Is HXeCl linear or bent?

Let ρ be the departure of the H–Xe–Cl angle of HXeCl from 180°, in radians, and model the bend as motion in a whole plane with radius ρ. In cm⁻¹,

H = −5.43∇² + V, V = 13534ρ² − 4359ρ⁴ + 1280ρ⁶.

V was fitted to CCSD(T)/def2-TZVPP energies along a relaxed scan, cut at ρ = 0.6 to suit the fit (rms error 0.6 cm⁻¹), and K = 5.43 comes from the mass-weighted length of that path's inner part; the rounded numbers define H. Its levels E(n, ℓ) have n radial nodes and angular momentum ℓ. Bound γ = 1 − 4[E(0,1) − E(0,0)]/[E(1,0) − E(0,0)], which is −1 for a harmonic linear molecule and +1 for a rigidly bent one. All claims are about this model, not about experiment.

Bounds, including derived ones, are rounded outwards (lower ones down, upper ones up). Slacks come from the printed numbers.

V is lowest at 180°, with harmonic quantum 2√(5.43·13534) = 542.2. Put t = ρ². The uncertainty relation in sector ℓ is ⟨−∇²⟩⟨t⟩ ≥ (ℓ + 1)², so a line under V(t) gives a bound. V exceeds its tangent at t = b by (−4359 + 2560b + 1280t)(t − b)², which is nonnegative only for b ≥ 1.70. For ℓ = 0, b = 1.7028 gives −0.49 + 2√(5.43·9823.1765), so E(0,0) ≥ 461. For ℓ = 1, b = 1.7028 gives −0.49 + 4√(5.43·9823.1765), so E(0,1) ≥ 923. For ℓ = 2, b = 1.703 gives −1.97 + 6√(5.43·9824.0486), so E(0,2) ≥ 1383.

From above, the radial function ρ^p exp(−kt) has ⟨tʲ⟩ = (p + 1)…(p + j)/(2k)ʲ and kinetic energy 2Kk(1 + ℓ²/p), or 2Kk at ℓ = 0. For ℓ = 0, p = 0 and k = 24.6 give kinetic energy 267.15600 and ⟨V⟩ = 275.08130 − 3.60153 + 0.06449, so E(0,0) ≤ 538.7003. For ℓ = 1, p = 1 and k = 24.5 give kinetic energy 532.1400 and ⟨V⟩ = 552.4082 − 10.8930 + 0.2611, so E(0,1) ≤ 1073.917. For ℓ = 2, p = 2 and k = 24.3 give kinetic energy 791.6940 and ⟨V⟩ = 835.4321 − 22.1460 + 0.6690, so E(0,2) ≤ 1605.650.

Barta's bound, the least local energy Hψ/ψ of a nodeless radial function, can follow the shape of V. The function exp(−12.363t)(1 + 0.327t)^(−38) has local energy

(538.417 + 362.794t + 167.631t² − 478.588t³ + 371.016t⁴ + 136.869t⁵)/(1 + 0.327t)²,

which dips to 538.417 at t = 0 and 538.647 at t = 0.53. The table gives its minimum, checked by Sturm's theorem, and each bound's slack, which is its distance to the opposite bound in the last row of the final table, relative to the zero-point energy 538.7.

ℓ | Barta's function | bound | slack | slack of the tangent | slack from above
0 | exp(−12.363t)(1 + 0.327t)^(−38) | 538.41 | 0.053% | 14% | 0.0012%
1 | ρ exp(−9.1824t)(1 + 0.259t)^(−60) | 1073.876 | 0.0044% | 28% | 0.0032%
2 | ρ² exp(−9.353t)(1 + 0.259t)^(−59) | 1605.15 | 0.086% | 41% | 0.0063%

E(1,0) has a node, so Barta's bound does not reach it. Write V = −3044 + 11458ρ² + (761 + 1280ρ²)(ρ² − 2)², and replace the square of R = ρ² − 2 by RPR ≤ R², where P projects on N states of the oscillator in front (and likewise for ρR, with ρ times those states), as Bazley and Fox do. That lowers every level and leaves a finite matrix. With Ritz values from above, in N + 2 states:

N | E(0,0) | E(0,1) | E(0,2) | E(1,0) | γ | time
1 | [−1448, 539] | [−956, 1074] | [−462, 1606] | [−550, 1603] | no bound | 10 ms
2 | [−367, 539] | [121, 1074] | [610, 1606] | [448, 1603] | no bound | 10 ms
3 | [538.6885, 538.6940] | [1073.874, 1073.900] | [1605.529, 1605.616] | [701, 1603] | [−13, −1] | 10 ms
4 | [538.69398, 538.69400] | [1073.8996, 1073.8997] | [1605.6157, 1605.6159] | [1602.104, 1602.161] | [−1.01317, −1.01305] | 10 ms
5 | [538.69399, 538.69400] | [1073.8996, 1073.8997] | [1605.6158, 1605.6159] | [1602.1603, 1602.1605] | [−1.01307, −1.01306] | 10 ms

So in this model HXeCl is close to the linear limit. E(1,0) − E(0,2), which is zero for an oscillator, lies in [−3.4556, −3.4553].

Gaps and ratios use the printed bounds unless stated. Intermediate decimals and uncertified values are each rounded from full precision. The verdict uses the row N = 5.